Free energy of the Ising model with couplings of both signs on the bow-tie lattice with two types of bond

The infinite bow-tie lattice has sites A and B in each cell (x,y). With a bare letter meaning cell 0, the bonds of type 1 are the translates of A–A(1,0), A–B and A–B(−1,0); those of type 2 are the translates of A–B(0,−1) and A–B(−1,−1). Each site has a spin + or −, and δᵢⱼ is 1 for equal spins and 0 otherwise. The Boltzmann weight has a factor (5/6)^δᵢⱼ for each bond of type 1 and (3/2)^δᵢⱼ for each bond of type 2. Up to a shift of the energy's zero, that is H = −ΣJσᵢσⱼ with βJ₁ = −0.091 and βJ₂ = 0.203. Z sums these weights on a box of N sites with free boundaries. Bound p = lim (ln Z)/N, which is −βf per site.

Bounds are rounded outwards (lower ones down, upper ones up). Gaps and percentages come from the printed numbers.

The best product state found is uniform. By Gibbs–Bogoliubov, p is at least any state's entropy plus its mean log weight, here ln 2 + (3/4) ln(5/6) + (1/2) ln(3/2), so p ≥ 0.7591.

Order the sites by y, then x, then letter, and write the weight as a product of one factor W per site, which depends on that site and on a few earlier ones, its shield. Summing over the last site turns its W into a number R(shield), and so on backwards, so each site multiplies Z by between min R and max R. Moving a positive factor from some sites in one W to their translates in another leaves p unchanged, and can make R more even. Each site is numbered 0, and its shield 1, 2, … is the first k of its list, but always includes those before the semicolon, with which it interacts.
A: B(−1,0), A(−1,0), B(0,−1), B(−1,−1); B(1,−1), B(2,−1), B(−2,0), B(3,−1), B(−3,0), B(4,−1), B(−4,0), B(5,−1)
B: A; B(−1,0), B(1,−1), B(0,−1), B(−2,0), B(2,−1), B(−3,0), B(3,−1), B(4,−1), B(−4,0), B(5,−1), B(−5,0)
Shield states are listed up to reversing all spins.

With nothing moved, only the sites that interact with site 0 matter.
A: W = (5/6)^(δ₀₁ + δ₀₂) · (3/2)^(δ₀₃ + δ₀₄), so R(++++) = 25/16 + 1 = 41/16, R(+++−) = R(++−+) = 25/24 + 3/2 = 61/24, R(++−−) = 25/36 + 9/4 = 53/18, R(+−++) = R(+−−−) = 15/8 + 5/6 = 65/24, R(+−+−) = R(+−−+) = 2×5/4 = 5/2.
B: W = (5/6)^δ₀₁, and R = 5/6 + 1 = 11/6 always.
Hence 5/2 × 11/6 ≤ e^(2p) ≤ 53/18 × 11/6, and 0.761 ≤ p ≤ 0.844.

At k = 1, move factors from 2,4 of A to 0,3 of A and 1,2 of A to 0,1 of B.
A: W = (5/6)^(δ₀₁ + δ₀₂) · (3/2)^(δ₀₃ + δ₀₄) · (15/16)^(δ₀₃ − δ₂₄) · (38/39)^δ₁₂, so R(++++) = 2.562, R(+++−) = 0.9515 + 1.4615 = 2.413, R(++−+) = 2.544, R(++−−) = 2.732, R(+−++) = 2.591, R(+−+−) = 2.583, R(+−−+) = 2.422, R(+−−−) = 0.889 + 1.875 = 2.764.
B: W = (5/6)^δ₀₁ · (39/38)^δ₀₁, and R = 65/76 + 1 = 141/76 always.
Hence, rounding outwards, 2.413 × 141/76 ≤ e^(2p) ≤ 2.764 × 141/76, and 0.749 ≤ p ≤ 0.818.

At k = 2, move factors from 2,4 of A to 0,3 of A; 1,2 of A to 0,1 of B and 3,4 of A to 0,2 of B.
A: W = (5/6)^(δ₀₁ + δ₀₂) · (3/2)^(δ₀₃ + δ₀₄) · (15/16)^(δ₀₃ − δ₂₄) · (59/60)^δ₁₂ · (14/15)^δ₃₄, so R(++++) = 1.434 + 0.979 = 2.413, R(+++−) = 2.435, R(++−+) = 2.568, R(++−−) = 2.573, R(+−++) = 2.418, R(+−+−) = 1.250 + 1.333 = 2.583, R(+−−+) = 2.422, R(+−−−) = 2.580.
B: W = (5/6)^δ₀₁ · (60/59)^δ₀₁ · (15/14)^δ₀₂, so R(++) = 375/413 + 1 = 788/413, R(+−) = 50/59 + 15/14 = 1585/826.
Hence, rounding outwards, 2.412 × 788/413 ≤ e^(2p) ≤ 2.584 × 1585/826, and 0.763 ≤ p ≤ 0.801.

At k = 4, move factors from 2,4 of A to 0,3 of A; 1,2 of A to 0,1 of B; 1,3 of A to 0,3 of B; 1,4 of A to 0,4 of B and 3,4 of A to 0,2 of B.
A: W = (5/6)^(δ₀₁ + δ₀₂) · (3/2)^(δ₀₃ + δ₀₄) · (27/28)^(δ₀₃ − δ₂₄) · (57/58)^δ₁₂ · (33/32)^δ₁₃ · (30/29)^δ₁₄ · (27/29)^δ₃₄, so R(++++) = 1.525 + 1.012 = 2.537, R(+++−) = 2.538, R(++−+) = 2.623, R(++−−) = 2.621, R(+−++) = 2.624, R(+−+−) = 1.289 + 1.337 = 2.626, R(+−−+) = 2.540, R(+−−−) = 2.550.
B: W = (5/6)^δ₀₁ · (58/57)^δ₀₁ · (32/33)^δ₀₃ · (29/30)^δ₀₄ · (29/27)^δ₀₂, so R(++++) = 1.854, R(+++−) = 1.850, R(++−+) = 1.850, R(++−−) = 0.911 + 0.937 = 1.848, R(+−++) = 0.795 + 1.074 = 1.869, R(+−+−) = 1.861, R(+−−+) = 1.861, R(+−−−) = 1.855.
Hence, rounding outwards, 2.537 × 1.848 ≤ e^(2p) ≤ 2.626 × 1.869, and 0.772 ≤ p ≤ 0.796.

At k = 5, move factors from 2,3 of A to 0,5 of A; 2,4 of A to 0,3 of A; 1,2 of A to 0,1 of B; 1,3 of A to 0,3 of B; 1,4 of A to 0,4 of B and 3,4 of A to 0,2 of B.
A: W = (5/6)^(δ₀₁ + δ₀₂) · (3/2)^(δ₀₃ + δ₀₄) · (40/41)^(δ₀₅ − δ₂₃) · (26/27)^(δ₀₃ − δ₂₄) · (60/61)^δ₁₂ · (31/30)^δ₁₃ · (30/29)^δ₁₄ · (40/43)^δ₃₄, so R(+++++) = 2.569, R(++++−) = 2.582, R(+++−+) = 2.582, R(+++−−) = 2.570, R(++−++) = 2.600, R(++−+−) = 2.590, R(++−−+) = 2.602, R(++−−−) = 2.570, R(+−+++) = 2.580, R(+−++−) = 1.7954 + 0.8084 ≈ 2.604, R(+−+−+) = 2.602, R(+−+−−) = 2.600, R(+−−++) = 2.569, R(+−−+−) = 2.571, R(+−−−+) = 2.593, R(+−−−−) = 0.825 + 1.744 = 2.569.
B: W = (5/6)^δ₀₁ · (61/60)^δ₀₁ · (30/31)^δ₀₃ · (29/30)^δ₀₄ · (43/40)^δ₀₂, so R(+++++) = R(++++−) = 1.852, R(+++−+) = R(+++−−) = 1.848, R(++−++) = R(++−+−) = 1.848, R(++−−+) = R(++−−−) = 0.911 + 0.935 = 1.846, R(+−+++) = R(+−++−) = 0.793 + 1.075 = 1.868, R(+−+−+) = R(+−+−−) = 1.859, R(+−−++) = R(+−−+−) = 1.859, R(+−−−+) = R(+−−−−) = 1.853.
Hence, rounding outwards, 2.569 × 1.846 ≤ e^(2p) ≤ 2.604 × 1.868, and 0.778 ≤ p ≤ 0.791.

Next, arbitrary moved factors are optimized for each side separately, the lower one by a local search. The upper bound is then the Markov entropy decomposition, which replaces the entropy per site by that of a site given its shield. Gaps are relative to Δ = p − 0.7591, the gain over uniformly random states, which is 0.0248 at the midpoint of the best bounds.
k | shield states | p ≥ | p ≤ | gap/Δ | time
1 | 9 | 0.764 | 0.811 | 190% | 0.04 s
2 | 10 | 0.768 | 0.799 | 125% | 0.04 s
3 | 12 | 0.770 | 0.797 | 109% | 0.04 s
4 | 16 | 0.777 | 0.790 | 52% | 0.06 s
6 | 64 | 0.78368 | 0.78405 | 1.5% | 0.08 s
8 | 256 | 0.783852 | 0.783883 | 0.13% | 0.09 s
10 | 1,024 | 0.7838663 | 0.7838687 | 0.0097% | 0.6 s
12 | 4,096 | 0.78386741 | 0.78386761 | 0.00081% | 8 s

Adding B(0,−1) for B at k = 4 divides the gap by 2.1, while adding B(1,−1) for B at k = 3 removes 13% of it. The Bethe approximation, 0.7858, lies 7.8% of Δ above the best upper bound. At k = 8, the upper bound is 0.844 with nothing moved, no better with one-site factors, 0.784125 with pairs, no better with triples and 0.783883 with four-site factors, as with all factors.

The local distribution that attains the k = 12 upper bound has, uncertified, ⟨δᵢⱼ⟩ = 0.463 on type 1 and ⟨δᵢⱼ⟩ = 0.593 on type 2, against 0.500 and 0.500 in the product state. With the weight (3/2)^(δᵢⱼ) changed to w^(δᵢⱼ), the bounds on p are these.
w | product state ≥ | k = 8 ≥ | k = 8 ≤
8/7 | 0.623 | 0.6310739 | 0.6310789
5/4 | 0.667 | 0.679557 | 0.679569
4/3 | 0.700 | 0.715613 | 0.715631
3/2 | 0.759 | 0.783852 | 0.783883
5/3 | 0.811 | 0.847532 | 0.847573
2 | 0.902 | 0.963485 | 0.963543
3 | 1.128 | 1.24605 | 1.24639